A ladder of bounds on the lowest ¹Σ⁺, ³Σ⁺ and ³Π levels of Li₂He⁶⁺ (line with spacings R and 2R, R = 1 bohr)

Two electrons move in the continuum around fixed nuclei: Li(1), Li(2) and He lie on a line in that order, with spacings R and 2R, where R = 1. In atomic units Ĥ = h₁ + h₂ + 1/r₁₂, with h = −∇²/2 − 3/r_Li(1) − 3/r_Li(2) − 2/r_He. Energies omit the nuclear repulsion, 9/1 + 6/2 + 6/3 = 14. The point group is C∞v, of whose rotations about the z axis only multiples of 45° are used to sort the states. In each of the sectors ¹Σ⁺ (totally symmetric), ³Σ⁺ and ³Π (transforming like x), the levels are E₀ ≤ E₁ ≤ …, with each multiplet counted once. Enclose E₀.

Bounds are rounded outwards (lower ones and ρ down, upper ones up). Percentage gaps come from the printed numbers.

The simplest bound unites the centres. With the hydrogen-like g_A = −∇²/2 − 8/r_A, h = (3/8)g_Li(1) + (3/8)g_Li(2) + (1/4)g_He, so dropping the repulsion and filling each g's shells gives at least −64 for singlets (1s²) and −40 for triplets (1s 2s). The states of h below −1.45 are counted by the eigenvalues above 1 of its Birman–Schwinger kernel. Expanding that in 1950 Sturmians, with a bound on the rest, shows that eigenvalue number 32 is at most 0.983, so there are only 31: 11×σ + 6×π + 3×δ + φ. Gaussian orbitals |i⟩ approximate those, and 4×σ + 2×π more allow for correlation. Bounds on their residuals prove h ≥ Σ eᵢ|i⟩⟨i| − 1.45(1 − P), where P projects on all 39. These are the main ones used below, with their radius about the centre of charge, their mean inverse distance from each kind of centre (which shows where they sit) and their e:

orbital | √⟨r²⟩ | ⟨1/r_Li(1)⟩ | ⟨1/r_Li(2)⟩ | ⟨1/r_He⟩ | e
1σ | 0.844 | 1.90 | 2.26 | 0.42 | −9.037
2σ | 1.03 | 2.29 | 1.96 | 0.42 | −7.162
3σ | 1.80 | 0.41 | 0.65 | 1.81 | −4.625
1π | 1.28 | 0.94 | 1.03 | 0.41 | −4.273
4σ | 1.7 | 0.71 | 0.85 | 0.67 | −3.569
5σ | 1.6 | 0.90 | 0.90 | 0.66 | −3.085
2π | 1.8 | 0.66 | 0.67 | 0.54 | −2.986
3π | 2.4 | 0.52 | 0.61 | 0.42 | −2.391

¹Σ⁺ has 15·16/2 (σ⊗σ) + 8·9/2 (π⊗π) + 3·4/2 (δ⊗δ) + 1·2/2 (φ⊗φ) = 163 configurations. ³Σ⁺ has 15·14/2 (σ⊗σ) + 8·7/2 (π⊗π) + 3·2/2 (δ⊗δ) = 136 configurations. ³Π has 15·8 (σ⊗π) + 8·3 (π⊗δ) + 3·1 (δ⊗φ) = 147 configurations. Without repulsion a configuration has its bare energy, the sum of its e. A state with an electron outside P is only known to lie above −9.037 − 1.45 = −10.487, a ceiling on every bound from these orbitals. Bazley's projection restores part of the repulsion: by Cauchy–Schwarz, 1/r₁₂ is at least the operator that is (Q r₁₂ Q)⁻¹ on a set Q of configurations and 0 elsewhere, so that replacement lowers every level.

Alone in Q, a configuration is lifted by 1/⟨r₁₂⟩, which is less than its true ⟨1/r₁₂⟩, while the others stay at their bare energies. The lowest few are:

sector | configuration | bare | ⟨r₁₂⟩ | bare + 1/⟨r₁₂⟩ | ⟨1/r₁₂⟩
¹Σ⁺ | (1σ)² | −9.037 − 9.037 = −18.074 | 0.8289 | −16.87 | 1.61
¹Σ⁺ | 1σ 2σ | −9.037 − 7.162 = −16.199 | 0.6904 | −14.75 | 1.98
¹Σ⁺ | (2σ)² | −7.162 − 7.162 = −14.324 | 0.9917 | −13.32 | 1.49
¹Σ⁺ | 1σ 3σ | −9.037 − 4.625 = −13.662 | 2.251 | −13.22 | 0.537
³Σ⁺ | 1σ 2σ | −9.037 − 7.162 = −16.199 | 1.168 | −15.34 | 0.965
³Σ⁺ | 1σ 3σ | −9.037 − 4.625 = −13.662 | 2.259 | −13.22 | 0.501
³Σ⁺ | 1σ 4σ | −9.037 − 3.569 = −12.606 | 1.769 | −12.04 | 0.670
³Σ⁺ | 1σ 5σ | −9.037 − 3.085 = −12.122 | 1.623 | −11.51 | 0.777
³Π | 1σ 1π | −9.037 − 4.273 = −13.310 | 1.322 | −12.55 | 0.886
³Π | 1σ 2π | −9.037 − 2.986 = −12.023 | 1.879 | −11.49 | 0.637
³Π | 2σ 1π | −7.162 − 4.273 = −11.435 | 1.346 | −10.69 | 0.874
³Π | 1σ 3π | −9.037 − 2.391 = −11.428 | 2.350 | −11.00 | 0.537

With Q made of all configurations of the lowest orbitals (22 s in all), each sector's first two levels are bounded as follows:

orbitals | size of Q in ¹Σ⁺ | E₀ ≥ | E₁ ≥ | size of Q in ³Σ⁺ | E₀ ≥ | E₁ ≥ | size of Q in ³Π | E₀ ≥ | E₁ ≥
1 | 1 | −16.868 | −16.199 | 0 | −16.199 | −13.662 | 0 | −13.310 | −12.023
2 | 3 | −16.805 | −14.745 | 1 | −15.343 | −13.662 | 0 | −13.310 | −12.023
3 | 6 | −16.800 | −14.738 | 3 | −15.339 | −13.208 | 0 | −13.310 | −12.023
5 | 7 | −16.791 | −14.738 | 3 | −15.339 | −13.208 | 3 | −12.553 | −12.023
7 | 16 | −16.763 | −14.716 | 10 | −15.319 | −13.194 | 5 | −12.544 | −12.023
12 | 25 | −16.757 | −14.681 | 16 | −15.311 | −13.192 | 14 | −12.533 | −11.484
18 | 47 | −16.746 | −14.672 | 34 | −15.309 | −13.189 | 36 | −12.511 | −11.474
31 | 94 | −16.742 | −14.657 | 73 | −15.303 | −13.188 | 87 | −12.505 | −11.461
35 | 126 | −16.693 | −14.625 | 102 | −15.282 | −13.186 | 115 | −12.490 | −11.451
39 | 163 | −16.667 | −14.521 | 136 | −15.265 | −13.184 | 147 | −12.477 | −11.449

For a normalized ψ of K symmetrized correlated Gaussians, λ = ⟨Ĥ⟩ is an upper bound and r = (Ĥ − λ)ψ is the residual. If λ < ρ ≤ E₁, then (Ĥ − E₀)(Ĥ − ρ) ≥ 0, which gives Temple's E₀ ≥ λ − ‖r‖²/(ρ − λ). Even with half its kinetic energy, h is certified to stay above −14.7. So with T the electrons' kinetic energy and any s > 0, Ĥ + c ≥ (T + s)/2 for c = 29.4 + s/2. Dividing the product by Ĥ + c discounts the residual's short wavelengths, and gives the weighted bound E₀ ≥ λ − μ(ρ + c)/(ρ − λ) for a certified μ ≥ 2⟨r|(T + s)⁻¹|r⟩. Both norms are rounded up far enough to cover the rounding of λ.

¹Σ⁺ has ρ = −14.521, s = 5 and c = 31.9:

K | λ | ‖r‖² | μ | Temple's bound | weighted bound | seconds
4 | −16.303 | 39.1 | 0.482 | −38.3 | −21.004 | 0.06
8 | −16.502 | 28.3 | 0.172 | −30.8 | −18.011 | 0.1
16 | −16.564 | 17.3 | 0.0413 | −25.04 | −16.916 | 0.3
32 | −16.5794 | 7.99 | 0.00614 | −20.47 | −16.6313 | 0.7
64 | −16.58158 | 3.09 | 0.000709 | −18.09 | −16.58756 | 1.9
128 | −16.581830 | 1.20 | 5.79×10⁻⁵ | −17.165 | −16.582319 | 5.8
256 | −16.5818490 | 0.459 | 5.00×10⁻⁶ | −16.805 | −16.5818912 | 23

In the last row ρ − λ = 2.0608490, so the weighted bound subtracts 5.00×10⁻⁶·17.379/2.0608490 ≤ 0.0000422.

³Σ⁺ has ρ = −13.184, s = 5 and c = 31.9:

K | λ | ‖r‖² | μ | Temple's bound | weighted bound | seconds
4 | −15.027 | 42.7 | 0.381 | −38.2 | −18.897 | 0.06
8 | −15.174 | 29.7 | 0.117 | −30.1 | −16.275 | 0.1
16 | −15.224 | 15.5 | 0.0258 | −22.83 | −15.461 | 0.3
32 | −15.2346 | 7.68 | 0.00406 | −18.98 | −15.2717 | 0.6
64 | −15.23629 | 3.58 | 0.000591 | −16.99 | −15.24168 | 1.7
128 | −15.236503 | 1.39 | 5.10×10⁻⁵ | −15.914 | −15.236969 | 5.5
256 | −15.2365198 | 0.476 | 5.04×10⁻⁶ | −15.469 | −15.2365658 | 23

In the last row ρ − λ = 2.0525198, so the weighted bound subtracts 5.04×10⁻⁶·18.716/2.0525198 ≤ 0.0000460.

³Π has ρ = −11.449, s = 10 and c = 34.4 (its Gaussians also reach ³Φ, which Bazley's bound puts above −10.487):

K | λ | ‖r‖² | μ | Temple's bound | weighted bound | seconds
4 | −12.279 | 21.2 | 0.236 | −37.9 | −18.805 | 0.1
8 | −12.396 | 15.2 | 0.0799 | −28.5 | −14.333 | 0.2
16 | −12.438 | 9.23 | 0.0243 | −21.78 | −13.002 | 0.5
32 | −12.451 | 4.80 | 0.00505 | −17.25 | −12.567 | 1.1
64 | −12.4532 | 2.39 | 0.000976 | −14.84 | −12.4756 | 2.9
128 | −12.45361 | 0.929 | 0.000156 | −13.379 | −12.45718 | 9.0
256 | −12.453662 | 0.636 | 3.96×10⁻⁵ | −13.087 | −12.454567 | 33

In the last row ρ − λ = 1.004662, so the weighted bound subtracts 3.96×10⁻⁵·22.951/1.004662 ≤ 0.000905.

Here are the lower bounds together. In brackets is each one's gap to the best upper bound, relative to the ionization energy (the ion's ground energy, from a separate trial function, less this level's upper bound: −9.031 + 16.581 = 7.550 for ¹Σ⁺, −9.031 + 15.236 = 6.205 for ³Σ⁺, −9.031 + 12.453 = 3.422 for ³Π).

method | ¹Σ⁺ | ³Σ⁺ | ³Π
united centres | −64 (628%) | −40 (399%) | −40 (805%)
bare | −18.074 (20%) | −16.199 (16%) | −13.310 (25%)
Bazley, one configuration | −16.868 (3.8%) | −15.343 (1.7%) | −12.554 (2.9%)
Bazley, 39 orbitals | −16.667 (1.1%) | −15.265 (0.46%) | −12.477 (0.68%)
Temple | −16.805 (3.0%) | −15.469 (3.7%) | −13.087 (19%)
weighted | −16.5818912 (0.00056%) | −15.2365658 (0.00074%) | −12.454567 (0.026%)
E₀ ∈ | [−16.5818912, −16.5818490] | [−15.2365658, −15.2365198] | [−12.454567, −12.453662]

³Σ⁺ − ¹Σ⁺ is in [1.3452832, 1.3453714], and the first row whose bound on ³Σ⁺ proves that order is "bare". ³Π − ¹Σ⁺ is in [4.1272820, 4.1282292], and the first row whose bound on ³Π proves that order is "bare". Adding 14 for the centres puts ¹Σ⁺ above −2.582, at least 6.418 above separated ground-state Li²⁺ + Li²⁺ + He²⁺ (−9/2 − 9/2 = −9). Adding 14 for the centres puts ³Σ⁺ above −1.237, at least 7.763 above separated ground-state Li²⁺ + Li²⁺ + He²⁺. The lowest triplet is ³Σ⁺, as the same methods give ³Π ≥ −12.454567, ³Δ ≥ −11.049 and at least −10.487 in every other sector. The last trial functions have these means, which are not bounds (Σ runs over the electrons, and equivalent centres are averaged):

state | kinetic energy | r₁₂ | 1/r₁₂ | Σ1/r_Li(1) | Σ1/r_Li(2) | Σ1/r_He
¹Σ⁺ | 8.087 | 0.940 | 1.364 | 3.842 | 4.275 | 0.841
³Σ⁺ | 10.383 | 1.21 | 0.930 | 4.134 | 4.152 | 0.846
³Π | 6.249 | 1.44 | 0.812 | 2.783 | 3.165 | 0.835